3-state Potts model on the square lattice, with J₁, J₂, J₃ and J₅

The infinite square lattice consists of the integer points (x, y), with metric R² = x² + y². Each site has one of 3 colours s, and H = Σ J δ(sᵢ, sⱼ), counting each pair once, with couplings labelled by symmetry class.

class | R² | example | pairs per site
1 | 1 | (0,0) to (1,0) | 2
2 | 2 | (0,0) to (1,1) | 2
3 | 4 | (0,0) to (2,0) | 2
5 | 8 | (0,0) to (2,2) | 2

Bound the ground-state energy per site, E₀, for (J₁, J₂, J₃, J₅) = (3, 2, 1, 1), (6, −3, 6, −4), (−4, 3, 3, −3), (3, 1, −1, 1), (3, 2, −1, 1) and (5, 5, 4, −5).

With spatial averages P = ⟨δ(sᵢ, sⱼ)⟩, the energy per site is E = 2J₁P₁ + 2J₂P₂ + 2J₃P₃ + 2J₅P₅. An inequality that holds in every state of a small cluster can be averaged over all the cluster's symmetry images. That makes it a linear constraint on these moments in any configuration, periodic or not. Below, a, b, c, … are the values on a cluster's sites, in order, and brackets give the classes of their pairs. Each step adds a constraint that the last optimum violates, and minimizes E again. The steps were picked from a wider search, with the final certificate known.

For (3, 2, 1, 1), E = 6P₁ + 4P₂ + 2P₃ + 2P₅. Term by term, E ≥ 0 at the moments (P₁, P₂, P₃, P₅) = (0, 0, 0, 0).
On the square a (0,0), b (1,0), c (0,1), d (1,1) [ab, ac, bd, cd in class 1; ad, bc in 2], unit weights give ⟨Σ N²⟩ = 4 + 8P₁ + 4P₂ ≥ 4+1+1, or L₁ = −1 + 4P₁ + 2P₂ ≥ 0. Here N is the total weight of the sites of one colour, and 3 integers with a given sum have the least Σ N² when as equal as possible. It was −1 at the last optimum; now linear programming gives E ≥ 3/2 at (1/4, 0, 0, 0).
On the square a (0,0), b (2,0), c (0,2), d (2,2) [ab, ac, bd, cd in 3; ad, bc in 5], unit weights give ⟨Σ N²⟩ = 4 + 8P₃ + 4P₅ ≥ 4+1+1, or L₂ = −1 + 4P₃ + 2P₅ ≥ 0. It was −1; now E ≥ 2 at (1/4, 0, 1/4, 0).
On a (0,0), b (2,0), c (1,1), d (0,2) [ac, bc, cd in 2; ab, ad in 3; bd in 5], unit weights give ⟨Σ N²⟩ = 4 + 6P₂ + 4P₃ + 2P₅ ≥ 4+1+1, or L₃ = −1 + 3P₂ + 2P₃ + P₅ ≥ 0. It was −1/2; now E ≥ 13/6 at (1/6, 1/6, 1/4, 0).
On the centred square a (0,−1), b (−1,0), c (0,0), d (1,0), e (0,1) [ac, bc, cd, ce in 1; ab, ad, be, de in 2; ae, bd in 3], unit weights give ⟨Σ N²⟩ = 5 + 8P₁ + 8P₂ + 4P₃ ≥ 4+4+1, or L₄ = −1 + 2P₁ + 2P₂ + P₃ ≥ 0. It was −1/12; now E ≥ 9/4 at (1/8, 1/4, 1/4, 0).
The certificate is E − 9/4 = L₁ + (1/4)L₂ + L₄ + (3/2)P₅, in which no term is negative. From above, a search of periodic cells suggests colour 1 where 3x − y ≡ 0, 2, 5, 7 mod 12; colour 2 for 1, 3, 8, 10; otherwise colour 3 (12-site cell). Per cell 3 of 24, 6 of 24, 6 of 24 and 0 of 24 pairs are alike, which matches the optimum, so E₀ = 9/4.
Relative to the ordering energy (a uniformly random configuration’s energy minus this one’s), 14/3 − 9/4 = 29/12, the gap went 93%, 31%, 10%, 3.4%, 0, and dropping one constraint reopens it to 10% (L₁), 10% (L₂) or 3.4% (L₄). For general couplings the multipliers are J₁ − J₂ on L₁, (J₁ − 2J₂ + 2J₃)/4 on L₂, 2J₂ − J₁ on L₄ and (2J₂ + 4J₅ − J₁ − 2J₃)/2 on P₅. Varying J₃ alone, the proof holds for 1/2 ≤ J₃ ≤ 5/2. Below 1/2 the structure is beaten by colour 1 where 3x + y ≡ 0, 1 mod 6; colour 2 for 4, 5; otherwise colour 3 (6-site cell), with moments (1/4, 0, 1/2, 0). Above 5/2 it is beaten by colour 1 where x − y ≡ 0 mod 3; colour 2 for 2; otherwise colour 3 (3-site cell), with moments (0, 1/2, 0, 1/2).

For (6, −3, 6, −4), E = 12P₁ − 6P₂ + 12P₃ − 8P₅. With L₁ to L₄, E ≥ −14 at (0, 1, 0, 1).
On (0,0), (2,0), (1,1) [ac, bc in 2; ab in 3], weights 1, 1, −1 give ⟨Σ N²⟩ = 3 − 4P₂ + 2P₃ ≥ 1, or L₅ = 1 − 2P₂ + P₃ ≥ 0. It was −1; now E ≥ −11 at (0, 1/2, 0, 1).
On a (0,−1), b (0,0), c (1,0), d (2,0), e (2,1) [ab, bc, cd, de in 1; ac, ce in 2; bd in 3; ad, be in a further class 4, with R² = 5; ae in 5], weights −1, 1, 1, 2, 2 give ⟨Σ N²⟩ = 11 + 12P₁ + 2P₂ + 4P₃ − 4P₅ ≥ 4+4+1, or L₆ = 1 + 6P₁ + P₂ + 2P₃ − 2P₅ ≥ 0. It was −1/2; now E ≥ −10 at (1/12, 1/2, 0, 1).
On a (0,0), b (1,0), c (2,0), d (0,1), e (2,1), f (0,2), g (2,2) [ab, ad, bc, ce, df, eg in 1; bd, be in 2; ac, af, cg, de, fg in 3; ae, bf, bg, cd, dg, ef in 4; ag, cf in 5], weights 2, 1, 2, 1, 1, −1, −1 give ⟨Σ N²⟩ = 13 + 12P₁ + 4P₂ + 4P₃ − 8P₅ ≥ 4+4+1, or L₇ = 1 + 3P₁ + P₂ + P₃ − 2P₅ ≥ 0. It was −1/4; now E ≥ −9 at (0, 1/2, 0, 3/4).
On a (0,−1), b (0,0), c (1,0), d (2,0), e (0,1), f (2,1) [ab, bc, be, cd, df in 1; ac, ce, cf in 2; ae, bd, ef in 3; ad, bf, de in 4; af in 5], weights 1, 2, 1, 1, 1, −1 give ⟨Σ N²⟩ = 9 + 12P₁ + 2P₂ + 4P₃ − 2P₅ ≥ 4+4+1, or L₈ = 6P₁ + P₂ + 2P₃ − P₅ ≥ 0. It was −1/4, but (1/18, 1/2, 0, 5/6) still reaches −9.
On a (0,0), b (2,0), c (0,1), d (2,1), e (0,2), f (2,2), with [ab] for δ(a, b), add these lines, whose means follow the arrows:
  2([ac] + [bd] + [ce] + [df]) → 8P₁
  2[cd] + [ae] + [bf] → 4P₃
  −2([af] + [be]) → −4P₅
Over 3⁶ states the least sum is −2, so L₉ = 1 + 4P₁ + 2P₃ − 2P₅ ≥ 0. It was −4/9; now E ≥ −8 at (1/4, 1/2, 0, 1).
The certificate is E + 8 = 3L₅ + 3L₉ + 3P₃ + 2(1 − P₅). Take colour 1 where x − y ≡ 0 mod 4; colour 2 for 1; otherwise colour 3 (4-site cell). Per cell 2 of 8, 4 of 8, 0 of 8 and 8 of 8 pairs are alike, which matches the optimum, so E₀ = −8.
Relative to the ordering energy, 10/3 + 8 = 34/3, the gap went 53%, 26%, 18%, 8.8%, 8.8%, 0, and dropping one constraint reopens it to 26% (L₅) or 8.8% (L₉). As P₁ = 1/4 + (1/4)L₉ − (1/2)P₃ − (1/2)(1 − P₅), any configuration within ε of E₀ has 1/4 − (1/4)ε ≤ P₁ ≤ 1/4 + (1/12)ε.

For (−4, 3, 3, −3), E = −8P₁ + 6P₂ + 6P₃ − 6P₅. With L₁ to L₉, E ≥ −14 at (1, 0, 0, 1).
On (0,0), (1,0), (2,0) [ab, bc in 1; ac in 3], weights 1, −1, 1 give ⟨Σ N²⟩ = 3 − 4P₁ + 2P₃ ≥ 1, or L₁₀ = 1 − 2P₁ + P₃ ≥ 0. It was −1; now E ≥ −10 at (1/2, 0, 0, 1).
On a (−1,0), b (0,0), c (1,0), d (0,1) [ab, bc, bd in 1; ad, cd in 2; ac in 3], weights 1, −1, 1, 1 give ⟨Σ N²⟩ = 4 − 6P₁ + 4P₂ + 2P₃ ≥ 1+1, or L₁₁ = 1 − 3P₁ + 2P₂ + P₃ ≥ 0. It was −1/2; now E ≥ −43/5 at (2/5, 1/10, 0, 1).
On the square a (0,−1), b (−1,0), c (1,0), d (0,1) [ab, ac, bd, cd in 2; ad, bc in 3], unit weights give ⟨Σ N²⟩ = 4 + 8P₂ + 4P₃ ≥ 4+1+1, or L₁₂ = −1 + 4P₂ + 2P₃ ≥ 0. It was −3/5; now E ≥ −17/2 at (1/2, 1/4, 0, 1).
On a (0,−1), b (0,0), c (1,0), d (2,0), e (1,1), f (2,1) [ab, bc, cd, ce, df, ef in 1; ac, be, cf, de in 2; bd in 3; ad, ae, bf in 4; af in 5], weights 1, 1, −1, 1, 1, −2 give ⟨Σ N²⟩ = 9 − 12P₁ + 6P₂ + 2P₃ − 4P₅ ≥ 1, or L₁₃ = 4 − 6P₁ + 3P₂ + P₃ − 2P₅ ≥ 0. It was −1/4; now E ≥ −49/6 at (11/24, 1/4, 0, 1).
On a (0,0), b (1,0), c (2,0), d (−1,1), e (0,1), f (1,1), g (2,2) [ab, ae, bc, bf, de, ef in 1; ad, af, be, cf, fg in 2; ac, cg, df in 3; bd, bg, ce, eg in 4; ag in 5; cd, dg in a further class 7, with R² = 10], weights 2, −1, 1, 1, −1, 1, −1 give ⟨Σ N²⟩ = 10 − 16P₁ + 10P₂ + 4P₃ − 4P₅ ≥ 1+1, or L₁₄ = 4 − 8P₁ + 5P₂ + 2P₃ − 2P₅ ≥ 0. It was −5/12; now E ≥ −31/4 at (13/32, 1/4, 0, 1).
On (0,0), (1,0), (2,2) [ab in 1; bc in 4; ac in 5], weights −1, 1, 1 give ⟨Σ N²⟩ = 3 − 2P₁ − 2P₅ + 2P₄ ≥ 1, or 1 − P₁ − P₅ + P₄ ≥ 0. On a (0,0), b (1,0), c (2,0), d (0,1), e (1,1), f (2,1), g (1,2) [ab, ad, bc, be, cf, de, ef, eg in 1; ae, bd, bf, ce, dg, fg in 2; ac, bg, df in 3; af, ag, cd, cg in 4], weights −1, 1, −1, 1, −1, 1, 1 give ⟨Σ N²⟩ = 7 − 16P₁ + 12P₂ + 6P₃ − 8P₄ ≥ 1, or 3 − 8P₁ + 6P₂ + 3P₃ − 4P₄ ≥ 0. Adding these two with weights 4 and 1 cancels P₄ and leaves L₁₅ = 7 − 12P₁ + 6P₂ + 3P₃ − 4P₅ ≥ 0. It was −3/8; now E ≥ −15/2 at (3/8, 1/4, 0, 1).
The certificate is E + 15/2 = (1/2)L₁₂ + (2/3)L₁₅ + 3P₃ + (10/3)(1 − P₅). Take colour 1 at (0,0), (0,3); colour 2 at (1,2), (1,3); otherwise colour 3, with periods (2,2), (2,−2) (8-site 2√2×2√2 cell). Per cell 6 of 16, 4 of 16, 0 of 16 and 16 of 16 pairs are alike, which matches the optimum, so E₀ = −15/2.
Relative to the ordering energy, −2/3 + 15/2 = 41/6, the gap went 95%, 37%, 16%, 15%, 9.8%, 3.7%, 0, and dropping one constraint reopens it to 2.4% (L₁₂) or 3.7% (L₁₅). The simpler choice of colour 1 where x − y ≡ 0 mod 4; colour 2 for 1; otherwise colour 3 (4-site cell) has moments (1/4, 1/2, 0, 1), so the certificate's nonzero terms are L₁₂ = 1 and L₁₅ = 3, and it lies (1/2)·1 + (2/3)·3 = 5/2 above the lower bound.

For (3, 1, −1, 1), E = 6P₁ + 2P₂ − 2P₃ + 2P₅. With L₁ to L₁₅, E ≥ −1 at (0, 1/2, 1, 0).
On (0,0), (2,0), (0,2) [ab, ac in 3; bc in 5], weights −1, 1, 1 give ⟨Σ N²⟩ = 3 − 4P₃ + 2P₅ ≥ 1, or L₁₆ = 1 − 2P₃ + P₅ ≥ 0. It was −1; now E ≥ 0 at (0, 1/2, 1/2, 0).
The certificate is E = L₁ + L₁₆ + 2P₁ + P₅. Take colour 1 where 3x + 2y ≡ 0, 1 mod 6; colour 2 for 4, 5; otherwise colour 3 (6-site cell). Per cell 0 of 12, 6 of 12, 6 of 12 and 0 of 12 pairs are alike, which matches the optimum, so E₀ = 0.
Relative to the ordering energy, 8/3, the gap went 38%, 0, and dropping one constraint reopens it to 19% (L₁) or 38% (L₁₆). For general couplings the multipliers are J₂ on L₁, −J₃ on L₁₆, 2J₁ − 4J₂ on P₁ and J₃ + 2J₅ on P₅. Varying J₂ alone, the proof holds for 0 ≤ J₂ ≤ 3/2. Above 3/2 the structure is beaten by colour 1 where 3x + y ≡ 0, 1 mod 6; colour 2 for 4, 5; otherwise colour 3 (6-site cell), with moments (1/4, 0, 1/2, 0).

For (3, 2, −1, 1), E = 6P₁ + 4P₂ − 2P₃ + 2P₅. With L₁ to L₁₆, E ≥ 1/2 at (1/4, 0, 1/2, 0).
The certificate is E − 1/2 = (3/2)L₁ + L₁₆ + P₂ + P₅. Take colour 1 where 3x + y ≡ 0, 1 mod 6; colour 2 for 4, 5; otherwise colour 3 (6-site cell). Per cell 3 of 12, 0 of 12, 6 of 12 and 0 of 12 pairs are alike, which matches the optimum, so E₀ = 1/2.
Relative to the ordering energy, 10/3 − 1/2 = 17/6, dropping one constraint reopens the gap to 18% (L₁) or 35% (L₁₆). The simpler choice of colour 1 at (0,0); colour 2 at (0,1); otherwise colour 3, with periods (2,0), (0,2) (4-site 2×2 cell) has moments (1/4, 0, 1, 1), so the certificate's nonzero term is P₅ = 1, and it lies 1 above the lower bound.

For (5, 5, 4, −5), E = 10P₁ + 10P₂ + 8P₃ − 10P₅. With L₁ to L₁₆, E ≥ −5 at (1/4, 1/4, 0, 1).
On a (0,−1), b (1,−1), c (−1,0), d (0,0), e (1,0), f (2,0), g (−1,1), k (0,1), l (1,1), m (2,1), o (0,2), p (1,2), add:
  5([ab] + [ad] + [be] + [cd] + [cg] + [de] + [dk] + [ef] + [el] + [fm] + [gk] + [kl] + [ko] + [lm] + [lp] + [op]) → 80P₁
  6([dl] + [ek]) + 3([ac] + [ae] + [bd] + [bf] + [ck] + [dg] + [em] + [fl] + [go] + [kp] + [lo] + [mp]) → 48P₂
  3([ak] + [bl] + [ce] + [df] + [do] + [ep] + [gl] + [km]) → 24P₃
  −7([am] + [bg] + [cp] + [fo]) → −28P₅
Over 3¹² states the least sum is 9, so L₁₇ = −9 + 80P₁ + 48P₂ + 24P₃ − 28P₅ ≥ 0. It was −5; now E ≥ −35/8 at (5/16, 1/4, 0, 1).
The certificate is E + 35/8 = L₁₂ + (1/8)L₁₇ + 3P₃ + (13/2)(1 − P₅). Take colour 1 at (0,0), (0,3); colour 2 at (0,2), (1,2), (1,3); otherwise colour 3, with periods (2,2), (2,−2) (8-site 2√2×2√2 cell). Per cell 5 of 16, 4 of 16, 0 of 16 and 16 of 16 pairs are alike, which matches the optimum, so E₀ = −35/8.
Relative to the ordering energy, 6 + 35/8 = 83/8, the gap went 6.0%, 0, and dropping one constraint reopens it to 2.2% (L₁₂) or 6.0% (L₁₇). For general couplings the multipliers are (5J₂ − 3J₁)/10 on L₁₂, J₁/40 on L₁₇, 2J₃ − J₂ on P₃ and (−7J₁ − 20J₅)/10 on (1 − P₅). Varying J₅ alone, the proof holds for J₅ ≤ −7/4.

The searches whose results were kept took 0.8 s.